Delsarte–Yudin and Cohn–Woo three-point bounds for 24 particles on the sphere S¹² with the Riesz repulsion 1/r¹²

N = 24 classical particles lie on the unit sphere in ℝ¹³, and r is the chord between two. The energy E sums 1/r¹² over all 276 pairs, and E₀ is its minimum.

Bounds are rounded outwards (lower ones down, upper ones up). The percentages that pairs and triples leave or close come from the printed bounds, and shares of the slack are rounded so that they add up.

With t = x·y = 1 − r²/2, a pair has f(t) = 1/(2 − 2t)⁶. The zonal polynomials of S¹² are P₁ = t, P₂ = (13t² − 1)/12, P₃ = (5t³ − t)/4, P₄ = (85t⁴ − 30t² + 1)/56, … By the addition theorem, each structure factor S_k = 1 + (1/12) Σ_pairs P_k(t) is a sum of squares. For h = Σ c_k P_k,
E = 288 c₀ − 12 h(1) + Σ_pairs (f − h) + 12 Σ_(k≥1) c_k S_k,
so E₀ ≥ 288 c₀ − 12 h(1) if h ≤ f and c₁, c₂, … ≥ 0.

Where should h touch f? The uniform moments are ⟨t^j⟩ = 0, 1/13, 0, … If S₁ to S_m vanished, a particle's 23 partners would have Σ t^j = 24⟨t^j⟩ − 1 = −1, 11/13, −1, … up to j = m. Rule m, the Gauss or Radau quadrature for these sums, puts w partners at each root t of a polynomial. As f's derivatives are nonnegative, its Hermite interpolant there is an h ≤ f. Each has c_k ≥ 0, and proves E₀ ≥ 12 Σ w f. The last column is the rule's own 1 + Σ w P_(m+1)(t), which no real configuration can make negative. All entries are calculated from the unrounded t and w.
m | polynomial | t (w) | f(t) | lower bound | S_(m+1)
1 | 23t + 1 | −1/23 (23) | 0.01210 | 3.340 | −0.87
2 | (t + 1)(143t + 1) | −1 (0.85), −0.007 (22.15) | 0.0002441, 0.01499 | 3.9864 | 0.19
At m = 3, 65t² + 78t + 1 has a root outside (−1, 1). Rule 2 has S₄ = 2.2, S₅ = 0.14, S₆ = 1.7, S₇ = 0.16, S₈ = 1.9, and nothing negative up to k = 14, so by duality those degrees add nothing.

For an explicit h of degree 2, round the nodes to −1, 0, 0 (doubled where h is tangent). Calculated unrounded and shown to 6 decimals, f's divided differences are
order 0: 0.000244, 0.015625, 0.015625
order 1: 0.015381, 0.09375
order 2: 0.078369
h = 0.000244 + 0.015381(t + 1) + 0.078369(t + 1)t
= 0.015625 + 0.09375t + 0.078369t²
= 0.021653 + 0.09375 P₁ + 0.072341 P₂.
Here f − h = (t + 1)t² f⁽³⁾(ξ)/6 ≥ 0, h(1) = 0.187744 and E₀ ≥ 3.983.

Could real particles follow rule 2? Call its shells A, B. The polynomials ℓ_a = Σ ℓ_ak P_k that are 1 on shell a and 0 on the others are −0.007 − 1.007 P₁, 1.007 + 1.007 P₁. Sums of their products would be uniform averages, so a pair in shell c, at t, would carry 24 Σ ℓ_ak ℓ_bk P_k(t)/n_k − ℓ_a(1)δ_bc − ℓ_b(1)δ_ac triangles with the other sides a and b, where n_k = 1, 13 counts harmonics. The table uses the unrounded t and ℓ.
ab on c | Gram determinant | count
AA on A | −4 | 0.157
AB on A | −1.014 | −0.312
BB on A | −0.0002 | 22.467
AA on B | −1.014 | −0.012
AB on B | −0.0002 | 0.857
BB on B | 1 | 20.298
The count is negative for AB on A and AA on B. The count is positive, although a negative determinant forbids the triangle, for AA on A, BB on A and AB on B.

For three distinct particles x, y, z let u = x·y, v = x·z, p = y·z − uv and q = (1 − u²)(1 − v²). The zonal polynomials of the azimuths about x become Q₀ = 1, Q₁ = p, Q₂ = (12p² − q)/11, Q₃ = (14p³ − 3pq)/11, Q₄ = (224p⁴ − 84p²q + 3q²)/143, Q₅ = (288p⁵ − 160p³q + 15pq²)/143, … Averaged over triples, M_k[i, j] = 22⟨u^i v^j Q_k⟩ + ⟨u^(i+j) (1 − u²)^k⟩ is positive semidefinite, by the same addition theorem, and the Gram determinant requires q ≥ p². A semidefinite program adds this up to total degree D, and interval arithmetic verifies its bound.
D | moments | nearest shells t (w) with w > 0.06, uncertified | lower bound | seconds
4 | 10 | −1 (0.8), −0.4 (0.1), −0.01 (22.1) | 4.0018 | 0.2
6 | 22 | −0.98 (0.9), −0.04 (3), −6×10⁻⁵ (19.1) | 4.0223 | 0.3
8 | 40 | −1 (0.2), −0.98 (0.7), −0.53 (0.1), −0.005 (22), 0.11 (0.1) | 4.0376 | 0.8
10 | 66 | −1 (0.6), −0.95 (0.2), −0.1 (0.7), −0.002 (21.4) | 4.0477 | 2.2
12 | 101 | −1 (0.6), −0.97 (0.3), −0.21 (0.1), −0.05 (2.7), 0.002 (19.3) | 4.0485 | 3.3
14 | 146 | −1 (0.7), −0.95 (0.2), −0.07 (1.7), −0.0002 (20.4) | 4.0487 | 7.7

The best of 1000 numerical descents has, numerically, 2 kinds of site (22 + 2). Its pairs lie at t = −0.994 (×11), −0.062 (×1), −0.036 (×44), 0.003 (×220), where f = 0.0002482, 0.01091, 0.01264, 0.01589 (at the unrounded t). Its verified energy gives 4.0487 ≤ E₀ ≤ 4.0648. Pairs alone leave 1.9% of the upper bound. Triples close 19.6% of that at D = 4, 45.8% at D = 6, 65.3% at D = 8, 78.2% at D = 10, 79.2% at D = 12 and 79.5% at D = 14, leaving 0.40%.

At D = 8 the gain over pairs (uncertified) falls to 11% without M₁ and 29% without M₂. It stays above 95% without any one of q ≥ p², M₀, M₃ and M₄. At D = 14, S₁ to S₄ are 0.0081, 0.031, 0.18, 2.2 in the relaxed optimum and 0.0019, 0.071, 0.12, 2.3 in the trial. On the trial, the certificate's slack comes from M₂ (88%), M₀ (6%), M₁ (6%) and smaller terms (under 1%). No pair's slack can exceed the gap, so interval bounds on it show that a ground state has every r ≥ 0.95.